12 repelling beads joined by 11 springs into a tree

Classical beads a to l move in a plane. Each of the springs ab, bc, bl, cd, cj, ck, de, dh, di, ef, eg has the energy r²/2, and each of the 66 pairs of beads adds 1/r³, r being their distance. Springs can cross. Enclose the lowest energy E₀.

Bounds are rounded outwards (lower ones down, upper ones up), the best c down, and energies in other dimensions up. Unless stated otherwise, gaps come from the printed bounds.

For any w > 0, 1/r³ ≥ m(w) − wr²/2 with m = (5/2)(w/3)^(3/5), and equality at w = 3/r⁵. Giving each pair a weight w leaves Σ m(w) plus a quadratic form in the positions, with the matrix Ω = L − L(w), where L is the springs' graph Laplacian and L(w) that of the weights. So Ω ⪰ 0 proves E₀ ≥ Σ m(w).

Equal weights. The degrees are 1, 3, 4, 4, 3, 1, 1, 1, 1, 1, 1, 1, and det(λ − L) = λ(λ − 1)⁴(λ − 3)(λ² − 6λ + 1)(λ² − 4λ + 2)(λ² − 5λ + 2). Its lowest nonzero root, 0.17157, must cover the eigenvalue 12w of L(w), so w = 0.01429 (rounded down) and E₀ ≥ 6.67.

Paths. There are 11, 18, 21, 12, 4 pairs at graph distances D = 1, 2, 3, 4, 5. Try w = c/D⁵. By Cauchy–Schwarz a pair's r² is at most D times the sum of r² along a shortest path, so it loads each spring there by c/D⁴, shared equally among such paths. The loads, divided by c, are
cd: 1 + 6/16 + 13/81 + 12/256 + 4/625 = 1.5888
bc de: 1 + 5/16 + 9/81 + 8/256 + 4/625 = 1.4613
cj ck dh di: 1 + 3/16 + 5/81 + 2/256 = 1.257
ab bl ef eg: 1 + 2/16 + 3/81 + 3/256 + 2/625 = 1.177
Loads up to 1 keep Ω ⪰ 0, so c ≈ 0.6294. The unrounded c gives m ≈ 0.9796, 0.1224, 0.0363, 0.0153, 0.0078 and E₀ ≥ 13.95. Testing Ω directly allows c = 0.7467, for 15.46.

Free weights. E is convex in the Gram matrix of the beads, so its minimum in 11 dimensions is easy to find, and its unrounded distances give the best w, here rounded down.
pairs | D | r | w | m | r in 2D
ab bl ef eg | 1 | 1.312 | 0.772 | 1.1072 | 1.32
bc de | 1 | 1.427 | 0.506 | 0.8593 | 1.49
cd | 1 | 1.487 | 0.412 | 0.7596 | 1.59
cj ck dh di | 1 | 1.345 | 0.68 | 1.0261 | 1.33
ac cl df dg | 2 | 2.460 | 0.0333 | 0.1679 | 2.58
al fg | 2 | 2.073 | 0.0783 | 0.2805 | 1.93
bd ce | 2 | 2.580 | 0.0262 | 0.1454 | 3.09
bj bk eh ei | 2 | 2.189 | 0.0596 | 0.2381 | 1.87
ch ci dj dk | 2 | 2.322 | 0.0444 | 0.1996 | 2.21
hi jk | 2 | 2.080 | 0.077 | 0.2777 | 2.64
ad cf cg dl | 3 | 3.480 | 0.00587 | 0.0593 | 4.10
aj ak fh fi gh gi jl kl | 3 | 3.047 | 0.0114 | 0.0883 | 2.25–3.19
be | 3 | 3.577 | 0.00512 | 0.0546 | 4.58
bh bi ej ek | 3 | 3.223 | 0.00862 | 0.0746 | 3.52
hj hk ij ik | 3 | 3.013 | 0.012 | 0.0910 | 1.94–3.28
ae bf bg el | 4 | 4.388 | 0.00184 | 0.0296 | 5.56
ah ai fj fk gj gk hl il | 4 | 4.023 | 0.00284 | 0.0383 | 4.18–4.75
af ag fl gl | 5 | 5.129 | 0.000844 | 0.0185 | 6.38–6.67
Ω has the diagonal 0.079, 0.779, 1.529, 1.529, 0.779, 0.079, 0.079, 0.078, 0.078, 0.078, 0.078, 0.079, and exact elimination finds only the positive pivots 0.08, 0.117, 0.160, 0.285, 0.375, 0.0002, 0.0002, 0.0006, 0.0006, 0.0005, 0.0002. So E₀ ≥ 17.00. Weights of 14 digits (0.02 s) give 17.00, and with the best of 150 descents in 2D,
17.00 ≤ E₀ ≤ 17.59.

Relative to the upper bound, the gap is 62% with equal weights, 21% with paths, 12% with the best c and 3.4% with free weights. The relaxed optimum spans 7 dimensions (numerically), with Σx² = 33.8, 6.21, 4.74, 2.16, 2.16, 2.15, 2.15 along its principal axes. The trial has Σx² = 56.2, 10.7. Of the gap, from unrounded values, 0.3% is the quadratic form Ω, and the tangents lose 99.7%, led by the rows of hj (24.4%), aj (20.3%) and hi (15.9%). The best energies found in 1D (35.80) and in 3D (17.08) obey the same bound.